22 + 6 + 3 unequal charges on the sphere S² with the logarithmic repulsion −ln r

31 classical particles lie on the unit sphere in ℝ³: 22 of kind A with charge q = 1, 6 of kind B with charge q = 3 and 3 of kind C with charge q = 10. A pair at chord distance r has the energy qq′ times −ln r. Enclose the lowest total energy E₀.

Bounds are rounded outwards (lower ones down, upper ones up). Unless stated otherwise, gaps come from the printed bounds, and shares of the gap are rounded so that they add up.

With t = x·y = 1 − r²/2, two unit charges have f(t) = −½ ln(2 − 2t). The zonal polynomials of S² are P₁ = t, P₂ = (3t² − 1)/2, P₃ = (5t³ − 3t)/2, P₄ = (35t⁴ − 30t² + 3)/8, … By the addition theorem, Σ_ij z_i z_j P_k(t_ij) ≥ 0 for any weights z.

First take z = q. Then any h = Σ c_k P_k ≤ f with c₁, c₂, … ≥ 0 gives E₀ ≥ [4900c₀ − 376h(1)]/2, as Σq = 70 and Σq² = 376. That is the Delsarte–Yudin problem for M = 1225/94 ≈ 13.032 equal particles. If their low multipoles vanished, a particle's partners would have Σ t^j = M⟨t^j⟩ − 1, with the uniform average ⟨t^j⟩, that is −1, 3.344, −1, 1.6064, −1, 0.8617, … The best h of degree m touches f at the nodes t of their Gauss or Radau rule, with weights w, and proves 188 Σ w f. The table uses the unrounded t and w.
m | t (w) | f(t) | lower bound
1 | −0.083 (12.03) | −0.3865 | −875
2 | −1 (2.93), 0.212 (9.1) | −0.6931, −0.2271 | −770.8
3 | −0.632 (5.7), 0.411 (6.33) | −0.5915, −0.08224 | −731.5
4 | −1 (1.16), −0.419 (5.61), 0.478 (5.26) | −0.6931, −0.5215, −0.02198 | −723.3
5 | −0.896 (1.94), −0.338 (5.09), 0.491 (5.01) | −0.6665, −0.4923, −0.009322 | −722.3

A single h touches f at the same t for all pairs, whatever their charges. Instead give pairs of the kinds a and b their own h_ab = c_ab + Σ G_k[a, b] P_k ≤ f. If the matrices G_k are positive semidefinite, each multipole term T_k = ½ Σ_ij q_i q_j G_k[a_i, a_j] P_k(t_ij) is nonnegative, and E is a constant plus Σ_pairs qq′(f − h_ab) + Σ T_k. A certificate of degree 3, checked in interval arithmetic, is
h_AA = −0.2464 + 0.6568 P₁ + 0.2678 P₂ + 0.1325 P₃
h_AB = −0.24526 + 0.6436 P₁ + 0.2538 P₂ + 0.11 P₃
h_AC = −0.25312 + 0.5952 P₁ + 0.1972 P₂ + 0.0575 P₃
h_BB = −0.24579 + 0.6308 P₁ + 0.2407 P₂ + 0.0915 P₃
h_BC = −0.25674 + 0.5833 P₁ + 0.1869 P₂ + 0.0478 P₃
h_CC = −0.27406 + 0.5395 P₁ + 0.1453 P₂ + 0.025 P₃
The G_k pass an exact positivity test, with determinants 8.3×10⁻⁹, 3.9×10⁻⁹, 5.8×10⁻¹⁰. The constant is qq′c_ab for each pair, less ½q² Σ_k G_k[a, a] for each particle:
E₀ ≥ 231 × (−0.2464) + 396 × (−0.24526) + 660 × (−0.25312) + 135 × (−0.24579) + 540 × (−0.25674) + 300 × (−0.27406) − 11 × 1.0571 − 27 × 0.963 − 150 × 0.7098 = −719.23891.

Semidefinite programs give the best certificates. The middle columns are the dual optimum's nearest shell with at least 0.05 partners, as t (partners), and are uncertified.
degree | A around A | A around B | A around C | B around B | B around C | C around C | lower bound | seconds
1 | 0.05 (21) | 0.021 (22) | −0.093 (22) | −0.008 (5) | −0.125 (6) | −0.257 (2) | −870 | 0.07
2 | 0.394 (16.51) | 0.355 (18.19) | 0.189 (14.98) | 0.313 (3.8) | 0.14 (4.18) | −0.067 (2) | −763.5 | 0.09
3 | 0.634 (13.06) | 0.586 (10.47) | 0.348 (10.51) | 0.536 (2.77) | 0.29 (3.63) | 0.026 (1.5) | −719.2 | 0.1
6 | 0.828 (7.08) | 0.758 (5.04) | 0.476 (7.22) | 0.685 (1.28) | 0.382 (3.76) | 0.034 (0.87) | −695.98 | 0.2
10 | 0.893 (3.38) | 0.796 (4.78) | 0.547 (6.49) | 0.677 (1.4) | 0.389 (2.66) | 0.056 (0.98) | −692.126 | 0.5
16 | 0.899 (2.68) | 0.811 (4.21) | 0.557 (7.36) | 0.698 (1.47) | 0.406 (1.89) | 0.061 (0.66) | −691.733 | 0.96
24 | 0.899 (2.66) | 0.811 (4.31) | 0.557 (7.28) | 0.698 (1.36) | 0.406 (1.96) | 0.061 (0.65) | −691.732 | 2.6

The best of 800 numerical descents (point group C1) has its nearest pairs in these ranges (up to four in a row).
pairs | t (partners) | energy of all such pairs
A around A | 0.92 to 0.56 (6.27), 0.43 to 0.15 (2.82), 0.07 to 0.06 (0.27), −0.002 to −1 (11.64) | −43.067
A around B | 0.85 to 0.79 (3.17), 0.69 (0.17), 0.57 to −0.99 (18.67) | −97.849
A around C | 0.58 to 0.51 (7), 0.24 to 0.13 (5), 0.003 to −0.05 (0.67), −0.12 to −0.23 (2.67) | −186.621
B around B | 0.72 to 0.65 (2), 0.37 to 0.35 (0.67), 0.03 to −0.02 (0.67), −0.42 (0.33) | −23.169
B around C | 0.44 to 0.39 (2), 0.05 to 0.02 (0.67), −0.06 (0.33), −0.25 (0.33) | −198.154
C around C | 0.05 (0.67), −0.39 (0.67), −0.66 (0.67) | −142.739
So −691.732 ≤ E₀ ≤ −691.599. Relative to the correlation energy (the 254.7 saved over random positions), the gap is 12% with a single h of degree 5, and with matrices 70% at degree 1, 28% at 2, 11% at 3, 1.7% at 6, 0.21% at 10, 0.053% at 16 and 0.052% at 24.

From unrounded values, the last gap comes from f − h on AA pairs (14%), f − h on AB pairs (11%), f − h on AC pairs (8%), T₁₂ (7%) and other terms, each no larger (60% in all). In the degree-24 certificate, the top eigenvectors of G₁, G₂, …, times the charges, weight a C 8.7, 6.4, 3.63, 1.01, −0.92, −1.82, −1.64, −0.67 times as much as an A, against the charge ratio 10.